Free energy of the spin-½ XYZ model on the hyperoctagon lattice with two types of bond at T = 6

The infinite hyperoctagon lattice has sites A, B, C and D in each cell (x,y,z). With a bare letter meaning cell 0, the bonds of type 1 are the translates of A–C(1,0,0), A–D(0,0,−1), B–C and B–D; those of type 2 are the translates of A–B and C–D(0,1,0). Each site has Pauli matrices X, Y, Z, and H is the sum of −XᵢXⱼ + 2 YᵢYⱼ − 3 ZᵢZⱼ over bonds of type 1 and −(1/4) XᵢXⱼ + (1/2) YᵢYⱼ − (3/4) ZᵢZⱼ over bonds of type 2. Bound f = −T ln tr e^(−H/T) per site.

Bounds are rounded outwards (lower ones down, upper ones up). Gaps and their scale Δ come from the printed numbers, and Δ is rounded up.

Cover the lattice with copies of a tile of N sites. The product of their Gibbs states gives Nf ≤ −T ln tr e^(−H_tile/T) + ⟨cut bonds⟩ (Gibbs–Bogoliubov).

The tile 1 = B, 2 = C, 3 = D, 4 = A(0,0,1) has these levels.
even number of ↓: the characteristic polynomial has the factor E³ − 140E + 432, and the levels are −13.148, −3 − 3√5, 3 − √37, 0, 3.356, −3 + 3√5, 3 + √37, 9.792
odd number of ↓: −2 − 4√2, −1 − √29, 2 − 2√5, 1 − √5, 1 + √5, −2 + 4√2, −1 + √29, 2 + 2√5
With them unrounded, the trace is e^(2.19) + e^(1.62) + e^(1.28) + e^(1.06) + e^(0.51) + … ≈ 29.356, and the cut bonds average zero, so f ≤ −5.0692.

These are the bounds from the tiles found to keep the most squared coupling, with times that leave out that search.
N | bonds kept | f ≤ | time
4 | 3 of 6 | −5.0692 | <0.01 s
8 | 7 of 12 | −5.2072 | 0.01 s

Now order the sites by z, then y, then x, then letter. Give each a shield, a few earlier sites, and let h be its bonds to earlier sites. By strong subadditivity, f is at least the mean over sites of ⟨h⟩ − T[S(site and shield) − S(shield)]. Each term alone is at least −T ln λmax(R), where R is e^(−h/T) traced over the site.
A has the earlier neighbour D(0,0,−1), and R = 2.474. Its shield then grows by A(−1,0,0), C(1,−1,0), D(1,0,−1).
B has the earlier neighbour A, and R = 2.025. Its shield then grows by A(−1,0,0), C(0,−1,0), D(−1,0,0).
C has the earlier neighbours B, A(−1,0,0), and R has eigenvalues 2.000, 2.797, 3.432, 3.814. Its shield then grows by D(−1,1,−1), D(0,1,−1).
D has the earlier neighbours B, C(0,−1,0), and R has eigenvalues 2.276, 2.449, 2.599, 2.688. Its shield then grows by D(−1,0,0), D(0,−1,0).
So −(3/2) ln(2.474 × 2.025 × 3.814 × 2.688) gives f ≥ −5.91. The Markov entropy decomposition instead minimizes that mean over density matrices that agree wherever their images under H's symmetries overlap, with shields grown to k sites. Its gap to the best tiling's f ≤ −5.2072 is given relative to Δ = 1.30, the most that the best lower bound lets f lie below −T ln 2.
k | unknown averages | f ≥ | gap/Δ | time
1 | 12 | −5.6483 | 34% | 0.1 s
2 | 18 | −5.4688 | 20% | 0.1 s
3 | 123 | −5.4515 | 19% | 0.2 s
4 | 477 | −5.4504 | 19% | 0.8 s

These are some uncertified averages in the density matrices that attain those bounds, with a dash where none of them holds the sites.
average | k = 1 | k = 2 | k = 4
⟨XX⟩ on A, C(1,0,0) | 0.293 | 0.281 | 0.285
⟨YY⟩ on A, C(1,0,0) | −0.391 | −0.362 | −0.366
⟨ZZ⟩ on A, C(1,0,0) | 0.567 | 0.495 | 0.488
⟨XX⟩ on A, B | 0.057 | 0.061 | 0.041
⟨YY⟩ on A, B | −0.110 | −0.113 | −0.074
⟨ZZ⟩ on A, B | 0.210 | 0.223 | 0.162
⟨ZZ⟩ on A, A(−1,0,0) | – | 0.171 | 0.042
⟨ZZ⟩ on D(0,0,−1), A(−1,0,0) | – | 0.306 | 0.030
⟨ZZ⟩ on B, A(−1,0,0) | 0.622 | 0.234 | 0.215

For comparison, the high-temperature series −T ln 2 − (231/32)T⁻¹ − (387/64)T⁻² + (27195/1024)T⁻³ is no bound. It is set beside the bounds on f here.
T | k = 3 ≥ | tiles ≤ | series
24 | −16.947 | −16.898 | −16.945
12 | −8.954 | −8.850 | −8.946
6 | −5.452 | −5.207 | −5.407
3 | −4.452 | −3.887 | −4.174
3/2 | −4.367 | −3.550 | −0.671